The vertical singlet–triplet gap of phthalonitrile, by partitioning

Phthalonitrile, C₈H₄N₂, has the SMILES N#Cc1ccccc1C#N, whose order numbers its heavy atoms. It is held planar, with these (y, z) in Å and their images under y → −y: N1 (2.07, 2.89), C2 (1.45, 1.91), C3 (0.71, 0.68), C4 (1.40, −0.54), C5 (0.70, −1.74). Hydrogens lie on the outer bisectors, with C–H = 1.09 Å. Ĥ is the Coulomb Hamiltonian of 8 of its 10 valence π electrons (58 electrons in all are frozen) in 8 orbitals: π₂² π₃² π₄² π₅² of Hartree–Fock (RHF) in 6-31G, and the lowest 4 of the 5 virtual π combinations closest to the STO-3G space. Its rounded integrals define a finite-basis problem, not the continuum one. Energies are in mEh, with totals counted from E(RHF) = −413.990 Eh. The Fock levels are π₂ −514 (23% each on C2 and C9), π₃ −495 (16% each on C5 and C6), π₄ −384 (30% each on C4 and C7), π₅ −375 (20% each on C3 and C8), π₆ 110 (21% each on C3 and C8), π₇ 162 (31% each on C4 and C7), π₈ 311 (22% each on C5 and C6) and π₉ 330 (24% each on C2 and C9). Percentages are uncertified weights of orbitals on atoms and, below, of vectors in excitations i → a of the RHF determinant (only the largest are listed). The active orbitals are then relaxed to minimize the mean energy of the two states below (CASSCF), and keep their names.

Bound G = E(triplet) − E(singlet) between the lowest states of each spin in these orbitals (labels in C₂v), from growing sets of perturbatively selected configurations. Bounds are rounded outwards. Widths are taken from the printed bounds; other table entries, intermediate steps and diagnostics use unrounded values.

As an exception, the bounds on G come from the printed bounds on the two energies. The Ritz bound U is rounded up.

Each set starts from the heaviest configuration in its spin's lowest state, as found by an untimed diagonalization. The kept configurations give a Ritz bound U, with residual r. Replacing Ĥ's block among the others by anything smaller gives a lower bound, as a small Schur complement. Two choices are a flat floor q, and a scaled diagonal U + κ(D − U), with D each configuration's mean energy. The best q and κ are found from that whole block, and proved by Cholesky factorizations. For small r, the scaled bound is usually about U − e₂/κ, where e₂ = Σr²/(D − U) is the second-order correction.

The singlet (900 ¹A₁ states) starts from RHF's occupations. Its largest second-order terms are 9.66 (π₄ π₅ → π₆ π₇), 8.36 (π₄² → π₇²) and 5.71 (π₅² → π₆²). With a residual norm of 256.78 and q = 137, the flat bound is 69.23 − √(67.77² + 256.78²) ≈ −196.4.
kept | ms | U | ‖r‖ | q | flat bound | e₂ | κ | scaled bound | state that limits κ
1 | 410 | 1.5 | 257 | 137 | −196.4 | 79.9 | 0.30 | −157.1 | 36% π₄ → π₆
5 | 330 | −21.8 | 236 | 139 | −192.3 | 56.0 | 0.33 | −145.3 | 35% π₄ → π₆
21 | 270 | −55.0 | 176 | 154 | −169.9 | 27.6 | 0.41 | −119.4 | 32% π₄ → π₆
78 | 250 | −79.8 | 102 | 180 | −130.5 | 6.74 | 0.50 | −95.0 | 35% π₄ → π₆
175 | 300 | −85.8 | 56.5 | 443 | −92.8 | 1.85 | 0.53 | −89.7 | 3.1% π₂ π₃ π₄ → π₆² π₇
407 | 560 | −87.59 | 27.2 | 457 | −89.14 | 0.391 | 0.62 | −88.27 | 4.3% π₂ π₅² → π₆ π₉²
With 175 kept, the scaled bound is 1.7 under the uncertified −88.030, and the flat one 4.8. Plain U − e₂ is no bound: with 1 kept it gives −78.4, above that −88.030.

The triplet (1184 ³B₂ states) starts from π₅ → π₆. Left outside is a state that is 85% π₄ → π₇, too low for a useful κ. With a residual norm of 243.18 and q = 100, the flat bound is 139.11 − √(39.11² + 243.18²) > −107.3.
kept | ms | U | ‖r‖ | q | flat bound | e₂ | κ | scaled bound | state that limits κ
1 | 290 | 178.3 | 243 | 100 | −107.3 | – | – | – | 85% π₄ → π₇
7 | 570 | 140.8 | 234 | 204 | −67.0 | 69.1 | 0.19 | −28.1 | 52% π₃ → π₆
23 | 550 | 110.9 | 206 | 296 | −28.1 | 40.9 | 0.33 | 11.4 | 14% π₂ π₄ → π₆ π₇
82 | 520 | 81.6 | 141 | 305 | −10.4 | 17.4 | 0.38 | 30.4 | 19% π₂ π₄ → π₆ π₇
222 | 570 | 66.6 | 88.2 | 379 | 35.9 | 5.52 | 0.54 | 55.0 | 3.8% π₃² π₄ π₅ → π₆² π₇ π₉
533 | 1100 | 61.0 | 39.9 | 405 | 55.2 | 0.957 | 0.64 | 59.3 | 4.6% π₃² π₄ π₅ → π₆ π₇ π₈ π₉
With 222 kept, the scaled bound is 4.8 under the uncertified 59.795, and the flat one 24. Plain U − e₂ is no bound: with 7 kept it gives 71.7, above that 59.795. Ignoring the signs outside the kept 222, as Gershgorin's discs do, would cut κ from 0.54 to −0.77.

Factorizations show that no other symmetry of either spin in this space falls below its bound. Row by row, with the better lower bound, G lies in [−108.8, 335.4], [−6.3, 286.1], [66.4, 230.3], [110.2, 176.6], [140.8, 156.3] and [146.89, 149.27]. The last is [3.997, 4.062] eV, with a width of 1.6% of the uncertified |G| = 147.8 mEh. In this space the singlet is lower, as row 3 is the first to show.